Sharing out the kinetic energy in H₉⁸⁺ as a piece of the square lattice

Nuclei 1–9, each of charge 1, are fixed in the xy plane at (0,2), (1,0), (1,1), (1,2), (2,2), (3,0), (3,1), (3,2) and (4,2), in units of 0.6. An electron in ℝ³, at distances r₁, …, r₉ from them, has H = −½Δ − 1/r₁ − … − 1/r₉ in atomic units. How well do fragments of fewer than 9 nuclei bound its ground energy E from below?

Bounds are rounded outwards (lower ones down, upper ones up). Gaps, and the percentages of them closed, come from the printed bounds.

The point group C₂v makes the sites within {1,9}, {2,6}, {3,7} and {4,8} equivalent. The distances are
site | to 1,9 | to 2,6 | to 3,7 | to 4,8 | to 5
1 | 2.4 | 1.34, 2.16 | 0.849, 1.90 | 0.6, 1.8 | 1.2
2 | 1.34, 2.16 | 1.2 | 0.6, 1.34 | 1.2, 1.70 | 1.34
3 | 0.849, 1.90 | 0.6, 1.34 | 1.2 | 0.6, 1.34 | 0.849
4 | 0.6, 1.8 | 1.2, 1.70 | 0.6, 1.34 | 1.2 | 0.6
5 | 1.2 (×2) | 1.34 (×2) | 0.849 (×2) | 0.6 (×2) | –

If H is an average of Hamiltonians with charges on fewer sites, E is at least the average of their ground energies, since H's ground state is a trial state for each of these fragments. If each fragment's weight is shared among its images under C₂v, it's enough to match the total charges 2 on {1,9}, 2 on {2,6}, 2 on {3,7}, 2 on {4,8} and 1 on {5}. Single atoms do best with charge 9 each and the weights 2/9, 2/9, 2/9, 2/9 and 1/9, which gives E ≥ −40.5. For more sites, a search with linear programs picks weights, and charges in steps of 0.5. Beyond pairs it skips some sets of sites, favouring the most spread out. Pairs are certified in spheroidal coordinates, larger fragments by Birman–Schwinger.

With nearest-neighbour pairs:
−½Δ − 5/r₁ − 3.5/r₄ (sites 0.6 apart) ≥ −18.83, weight 2/5
−½Δ − 5/r₂ − 5/r₃ (sites 0.6 apart) ≥ −22.78, weight 2/5
−½Δ − 3/r₄ − 5/r₅ (sites 0.6 apart) ≥ −17.81, weight 1/5
The charges add up: (2/5)(5) = 2 on {1,9}; (2/5)(5) = 2 on {2,6}; (2/5)(5) = 2 on {3,7}; (2/5)(3.5) + (1/5)(3) = 2 on {4,8}; (1/5)(5) = 1 on {5}. So E ≥ −(2/5)(18.83) − (2/5)(22.78) − (1/5)(17.81) ≥ −20.21.

With all pairs:
−½Δ − 4.5/r₁ − 4.5/r₇ (sites 1.90 apart) ≥ −12.54, weight 1/3
−½Δ − 4.5/r₁ − 4.5/r₈ (sites 1.8 apart) ≥ −12.68, weight 1/9
−½Δ − 4.5/r₂ − 4.5/r₅ (sites 1.34 apart) ≥ −13.72, weight 2/9
−½Δ − 4.5/r₂ − 4.5/r₈ (sites 1.70 apart) ≥ −12.85, weight 2/9
−½Δ − 4.5/r₃ − 4.5/r₈ (sites 1.34 apart) ≥ −13.72, weight 1/9
The charges add up: (1/3)(4.5) + (1/9)(4.5) = 2 on {1,9}; (2/9)(4.5) + (2/9)(4.5) = 2 on {2,6}; (1/3)(4.5) + (1/9)(4.5) = 2 on {3,7}; (1/9)(4.5) + (2/9)(4.5) + (1/9)(4.5) = 2 on {4,8}; (2/9)(4.5) = 1 on {5}. So E ≥ −(1/3)(12.54) − (1/9)(12.68) − (2/9)(13.72) − (2/9)(12.85) − (1/9)(13.72) ≥ −13.02.

With triples:
−½Δ − 3/r₁ − 3/r₅ − 3/r₆ (sites 1.2, 2.16, 1.34 apart) ≥ −9.55, weight 2/21
−½Δ − 3/r₁ − 2.5/r₅ − 3/r₉ (sites 1.2, 2.4, 1.2 apart) ≥ −8.58, weight 2/7
−½Δ − 2.5/r₂ − 3/r₄ − 3/r₇ (sites 1.2, 1.34, 1.34 apart) ≥ −9.45, weight 2/7
−½Δ − 3/r₂ − 3/r₄ − 3/r₇ ≥ −10.11, weight 1/21
−½Δ − 3/r₂ − 3.5/r₄ − 3.5/r₇ ≥ −11.81, weight 2/7
The charges add up: (2/21)(3) + (2/7)(6) = 2 on {1,9}; (2/21)(3) + (2/7)(2.5) + (1/21)(3) + (2/7)(3) = 2 on {2,6}; (2/7)(3) + (1/21)(3) + (2/7)(3.5) = 2 on {3,7}; (2/7)(3) + (1/21)(3) + (2/7)(3.5) = 2 on {4,8}; (2/21)(3) + (2/7)(2.5) = 1 on {5}. So E ≥ −(2/21)(9.55) − (2/7)(8.58) − (2/7)(9.45) − (1/21)(10.11) − (2/7)(11.81) ≥ −9.92.

With quadruples:
−½Δ − 2.5/r₁ − 1.5/r₂ − 2/r₅ − 2/r₇ (sites 1.34, 1.2, 1.90, 1.34, 1.34, 0.849 apart) ≥ −7.95, weight 7/264
−½Δ − 3/r₁ − 2/r₂ − 2.5/r₅ − 2.5/r₇ ≥ −10.62, weight 29/88
−½Δ − 2.5/r₁ − 2.5/r₂ − 2.5/r₅ − 3/r₉ (sites 1.34, 1.2, 2.4, 1.34, 2.16, 1.2 apart) ≥ −9.93, weight 13/264
−½Δ − 2/r₁ − 2/r₃ − 1.5/r₇ − 2/r₈ (sites 0.849, 1.90, 1.8, 1.2, 1.34, 0.6 apart) ≥ −7.58, weight 593/1848
−½Δ − 1.5/r₁ − 2/r₄ − 2/r₆ − 2.5/r₈ (sites 0.6, 2.16, 1.8, 1.70, 1.2, 1.2 apart) ≥ −7.86, weight 5/231
−½Δ − 2/r₂ − 2.5/r₄ − 2.5/r₆ − 2.5/r₈ (sites 1.2, 1.2, 1.70, 1.70, 1.2, 1.2 apart) ≥ −9.43, weight 233/924
The charges add up: (7/264)(2.5) + (29/88)(3) + (13/264)(5.5) + (593/1848)(2) + (5/231)(1.5) = 2 on {1,9}; (7/264)(1.5) + (29/88)(2) + (13/264)(2.5) + (5/231)(2) + (233/924)(4.5) = 2 on {2,6}; (7/264)(2) + (29/88)(2.5) + (593/1848)(3.5) = 2 on {3,7}; (593/1848)(2) + (5/231)(4.5) + (233/924)(5) = 2 on {4,8}; (7/264)(2) + (29/88)(2.5) + (13/264)(2.5) = 1 on {5}. So E ≥ −(7/264)(7.95) − (29/88)(10.62) − (13/264)(9.93) − (593/1848)(7.58) − (5/231)(7.86) − (233/924)(9.43) ≥ −9.18.

All 9 nuclei together, with 10 Sturmian shells each, give −8.7175 ≤ E ≤ −8.7088 in 0.9 s. Gaps are measured from −8.7088.
fragments | site sets tried | lower | gap/(−E) | previous gap closed | added time
atoms | 5 | −40.5 | 365% | – | –
nearest-neighbour pairs | 4 | −20.21 | 132% | 64% | 0.5 s
all pairs | 20 | −13.02 | 50% | 63% | 1.1 s
triples | 18 | −9.92 | 14% | 72% | 18 s
quadruples | 14 | −9.18 | 5.4% | 61% | 44 s

By weight, the chosen pairs are 1.66 apart, against 1.25 over all 36 pairs. Searching again without one pair and its equivalents takes −13.02 to −13.25 for {2,5}, −13.20 for {1,7}, −13.14 for {2,8}, −13.07 for {1,8} and −13.07 for {3,8}. The pair bound lets each fragment choose its own state, with these uncertified moments:
state | ⟨−½Δ⟩ | ⟨1/r⟩ at 1,9 | ⟨1/r⟩ at 2,6 | ⟨1/r⟩ at 3,7 | ⟨1/r⟩ at 4,8 | ⟨1/r⟩ at 5
{1,7}, charges 4.5, 4.5 | 9.93 | 2.50 | – | 2.50 | – | –
{1,8}, charges 4.5, 4.5 | 9.87 | 2.50 | – | – | 2.50 | –
{2,5}, charges 4.5, 4.5 | 9.30 | – | 2.56 | – | – | 2.56
{2,8}, charges 4.5, 4.5 | 9.78 | – | 2.51 | – | 2.51 | –
{3,8}, charges 4.5, 4.5 | 9.30 | – | – | 2.56 | 2.56 | –
all 9 | 2.2 | 0.869 | 0.942 | 1.39 | 1.39 | 1.70
On average they pay 9.68 of kinetic energy for 22.7 of attraction, where the real state pays 2.2 for 10.9.

The nuclei repel by at least 34.52, so the −20.21 from nearest-neighbour pairs, unlike the atoms' bound, puts this geometry above −0.5, the energy of hydrogen and 8 distant bare nuclei.